A spin-8 Bose gas with collision energies 0, 8, 4, 5, 6, 3, 7, 0, 4: bounds for all particle numbers

N bosons of spin f = 8 share one spatial mode, so each has 17 states. With n_F the number of pairs of total spin F = 0, 2, 4, 6, 8, 10, 12, 14, 16,
H = 8 n₂ + 4 n₄ + 5 n₆ + 6 n₈ + 3 n₁₀ + 7 n₁₂ + 4 n₁₆.
Bound the ground-state energy E_N for every N, and the energy per pair e = lim 2E_N/N².

Bounds are rounded outwards (lower ones down, upper ones up), and the certificate's constant and x_F terms down. Gaps and percentages come from the printed numbers, and pair fractions are rounded to sum to 1.

The energy per pair is linear in the fractions x_F of pairs with each F, and any condensate bounds it from above. In one Zeeman state the x_F are squared Clebsch–Gordan coefficients, and the energies are about 4 for |8⟩, 2.065 for |7⟩, 4.042 for |6⟩, 3.487 for |5⟩, 4.056 for |4⟩, 4.065 for |3⟩, 3.952 for |2⟩, 4.372 for |1⟩ and 3.982 for |0⟩. The lowest has x = (0, 0, 0, 0, 0, 0, 0, 15/31, 16/31). Among all superpositions of two Zeeman states, the following have the two lowest interior minima. The state √p |7⟩ + √(1 − p) |2⟩ has at most (64/31) p² + 3.9517 (1 − p)² + 3.2620 p(1 − p), which is at most 1.997 at p = 0.843. The state √p |8⟩ + √(1 − p) |5⟩ has at most 4 p² + 3.4867 (1 − p)² + (56/31) p(1 − p), which is at most 2.312 at p = 0.455. Varying all 17 amplitudes gives e ≤ 1.986, with x ≈ (0, 0.00003, 0.00712, 0.00060, 0.00455, 0.13249, 0.00335, 0.47555, 0.37631).

For k = 1, …, 16, the rank-k multipole's square, N + 2 Σ R_k(F) n_F with the 6j symbol R_k(F) = 17{8 8 F; 8 8 k}, isn't negative. So G_k = Σ R_k(F) x_F ≥ −1/(N − 1), which tends to 0. Minimizing over the x_F under such conditions bounds e from below. Start from e ≥ 0 at x₀ = 1, and each time impose the violated one that gains most. Only the closest runners-up are named, and bounds come from the unrounded minima.
1. G₃ = (−1596 x₀ − 1211 x₂ − 469 x₄ + 301 x₆ + 714 x₈ + 505 x₁₀ − 231 x₁₂ − 735 x₁₄ + 784 x₁₆)/1596 is −1 there. Imposing G₃ ≥ 0 gives e ≥ 1.778, at x₁₀ = 147/248 and x₁₄ = 101/248. In its place, G₁ (which was −1.0) would give no gain, G₅ (which was −1.0) would give no gain and G₇ (which was −1.0) would give no gain.
2. G₉ = (−17480 x₀ + 5175 x₂ + 690 x₄ − 3915 x₆ + 5084 x₈ − 5309 x₁₀ + 5110 x₁₂ + 2761 x₁₄ + 64 x₁₆)/17480 is −0.116 there. Imposing G₉ ≥ 0 gives e ≥ 1.869, at x₁₀ ≈ 0.248, x₁₄ ≈ 0.471 and x₁₆ ≈ 0.281. In its place, G₂ (which was −0.33) would give 1.867, G₅ (which was −0.16) would give 1.867 and G₁₀ (which was −0.045) would give 1.866.
All 16 now hold. As Σ x_F = 1,
8 x₂ + 4 x₄ + 5 x₆ + 6 x₈ + 3 x₁₀ + 7 x₁₂ + 4 x₁₆ ≥ 1.8692 + 4.33 G₃ + 0.79 G₉ + 3.2508 x₀ + 9.1824 x₂ + 3.372 x₄ + 2.4911 x₆ + 1.9639 x₈ + 5.5265 x₁₂,
so for every N, 1.8692 N(N − 1) − 5.12 N ≤ 2E_N ≤ 1.986 N(N − 1). This certificate is rounded.

Unrounded, the best condensate has, for k ≤ 8, G₁ ≈ 0.51, G₂ ≈ 0.12, G₃ ≈ 0.0073, G₄ ≈ 0.0064, G₅ ≈ 0.062, G₆ ≈ 0.18, G₇ ≈ 0.24, G₈ ≈ 0.15. With its energy rounded up to 1.986, the excess of 0.1168 over 1.8692 comes from the certificate's terms (multiplier times value in the unrounded state), led by 4.33·0.00732 for G₃ (27%), 0.79·0.0387 for G₉ (26%), 3.372·0.00712 for x₄ (21%), 5.5265·0.00335 for x₁₂ (16%) and 1.9639·0.00455 for x₈ (8%).

Any q of the bosons have at least the q-particle ground energy, so that energy per pair also bounds e. It can be taken for the plain H, or after subtracting the best multiples of the G_k.
q | levels | e ≥, plain | e ≥, with G_k | gap | time
2 | 9 | 0.000 | 1.869 | 5.8% | 2 ms
3 | 41 | 1.032 | 1.869 | 5.8% | 0.1 s
4 | 177 | 1.376 | 1.872 | 5.6% | 0.3 s
Gaps are shares of 613/153 − 1.986, the gain over the mean pair energy. So 1.872 ≤ e ≤ 1.986, with the lower bound from the row q = 4, whose own certificate isn't printed. With the energy capped at that upper bound, the linear program proves that the optimal condensate has x₀ ≤ 0.013 and a spin per boson, √(72 G₁), of 4.98 to 6.96.

At finite N, the bounds on E_N are:
N | ≥ (same certificate) | ≥ (linear program at this N) | ≤ (diagonalization) | ≤ (condensate)
4 | 0.9 | 2.9 | 8.3 | 12.0
5 | 5.8 | 8.1 | 15.1 | 19.9
6 | 12.6 | 15.3 | 24.1 | 29.8
8 | 31.8 | 35.4 | 48.6 | 55.7